How many s, p, d and f electrons does Ge⁶⁺ have?

Ge⁶⁺ (iron-like germanium) has 26 electrons and a fixed nucleus, with H = Σᵢ(−½∇ᵢ² − 32/rᵢ) + W (continuum, nonrelativistic, atomic units), where W sums 1/rᵢⱼ over 325 pairs. Let n count the electrons with orbital angular momentum l. Bound ⟨n⟩ in an exact ground state, of energy E.

Bounds are rounded outwards (lower ones down, upper ones up). The gap and percentages come from the printed numbers.

The Hartree–Fock determinant [Ar] 3d⁸ ³F gives E ≤ −2064.2. So for any number t, a lower bound L on H + tn gives, in the ground state, t⟨n⟩ ≥ L − E ≥ L + 2064.2. Smearing the 26 electrons to Gaussians of width s lowers their repulsion, and their difference from a screening charge (charges q shaped like exp(−r²/a²)) has a positive Coulomb energy. Dropping that square gives Onsager's inequality W ≥ Σᵢu(rᵢ) − D, with u(r) = maxₛ[Σq erf(r/√(a² + s²))/r − 1/(√(2π)s)] and D = ΣΣqq′/√(π(a² + a′²)). That leaves independent electrons, whose lowest levels we add up. At t = 0, (q, a) = (1.7, 0.048), (5.9, 0.14), (9.3, 0.39), (9.1, 0.68) gives D ≤ 766.25 (the unrounded sum of self-energies near 24.0, 99.2, 88.5, 48.6 and cross terms near 76.5, 45.4, 25.6, 149, 87.3, 122). At a few radii, with one term for each Gaussian and the smeared electron's self-energy last, adding the terms as rounded:

r | best s | u(r) | screened charge 32 − ru
0.02 | 0.033 | 32 + 46 + 27 + 15 − 12 = 108 | 29.8
0.05 | 0.040 | 25.2 + 44.0 + 26.6 + 15.0 − 10.0 = 100.8 | 27.0
0.1 | 0.057 | 16.0 + 38.4 + 26.1 + 14.9 − 7.0 = 88.4 | 23.2
0.2 | 0.091 | 8.4 + 26.8 + 24.2 + 14.6 − 4.4 = 69.6 | 18.1
0.5 | 0.19 | 3.40 + 11.77 + 16.68 + 12.44 − 2.10 = 42.19 | 10.9
1 | 0.39 | 1.70 + 5.90 + 9.20 + 8.45 − 1.02 = 24.23 | 7.8

Lower bounds on the filled levels of −½∇² − 32/r + u are 1s² −410.74, 2s² −56.10, 2p⁶ −51.13, 3s² −11.02, 3p⁶ −9.24, 3d⁸ −6.00, so E ≥ −1365.94 − 766.25 ≥ −2132.2. That gap, 68.0 or 3.3% of the upper bound's size, gets divided by t, so t can't be small, while a large t distorts the atom.

The term tn shifts every level of one l by t, so t > 0 bounds the count from below and t < 0 from above. Each time the screening is refitted and the levels are refilled. An l that the determinant leaves empty is only lowered. The table has the best t tried from a round series, and, if that gives information, a smaller and a larger one.

l | t | L | count
s | 20 | −2042.2 | ≥ 1.1
s | 50 | −1922.2 | ≥ 2.8
s | 100 | −1812.6 | ≥ 2.5
s | −7 | −2185.0 | ≤ 17.3
s | −15 | −2286.2 | ≤ 14.8
s | −30 | −2561.4 | ≤ 16.6
p | 20 | −1977.5 | ≥ 4.3
p | 50 | −1797.5 | ≥ 5.3
p | 100 | −1744.7 | ≥ 3.1
p | −7 | −2233.5 | ≤ 24.2
p | −15 | −2392.2 | ≤ 21.9
p | −30 | −2722.2 | ≤ 22.0
d | 1000 | −2097.1 | ≥ −0.1 (no information)
d | −20 | −2392.9 | ≤ 16.5
d | −50 | −2872.9 | ≤ 16.2
d | −100 | −3956.9 | ≤ 19.0
f | −5 | −2132.5 | ≤ 13.7
f | −10 | −2159.4 | ≤ 9.6
f | −20 | −2289.6 | ≤ 11.3

With the s levels raised by 50, (q, a) = (1.9, 0.05), (6.3, 0.15), (12.4, 0.44), (5.4, 0.81) gives D ≤ 766.05 and, per electron, the lower bounds 1s² −360.59, 2p⁶ −51.06, 3p⁶ −9.31, 3d¹⁰ −6.06, 2s² −6.05, so H + tn ≥ −1156.10 − 766.05 ≥ −1922.2. Compared with t = 0, the filling has 2 more in 3d, with 2 fewer in 3s. Hence the s count is ≥ (−1922.2 + 2064.2)/50 ≥ 2.8.

With the p levels raised by 50, (q, a) = (1.9, 0.05), (6.7, 0.16), (10.7, 0.43), (6.4, 1.1) gives D ≤ 698.22 and, per electron, the lower bounds 1s² −415.01, 2s² −59.30, 3s² −13.26, 3d¹⁰ −8.26, 2p⁶ −4.48, 4s² −4.41, 4d² −2.89, so H + tn ≥ −1099.22 − 698.22 ≥ −1797.5. Compared with t = 0, the filling has 2 more in 3d, 2 more in 4s and 2 more in 4d, with 6 fewer in 3p. Hence the p count is ≥ (−1797.5 + 2064.2)/50 ≥ 5.3.

With the d levels lowered by 50, (q, a) = (1.9, 0.05), (6.6, 0.16), (9.5, 0.4), (7.9, 1.2) gives D ≤ 676.99 and, per electron, the lower bounds 1s² −416.11, 2s² −60.36, 3d¹⁰ −59.13, 2p⁶ −55.54, 4d⁶ −53.07, so H + tn ≥ −2195.90 − 676.99 ≥ −2872.9. Compared with t = 0, the filling has 2 more in 3d and 6 more in 4d, with 2 fewer in 3s and 6 fewer in 3p. Hence the d count is ≤ (−2872.9 + 2064.2)/(−50) ≤ 16.2.

Taking the best rows, and that each count lies between 0 and 26:

l | determinant | certified
s | 2 + 2 + 2 | 2.8 to 14.8
p | 6 + 6 | 5.3 to 21.9
d | 8 | 0.0 to 16.2
f | 0 | 0.0 to 9.6

The lower bounds account for 8.1 of the 26 electrons, or 31%. The table shows a positive mean count for s and p, and leaves that open for d and f.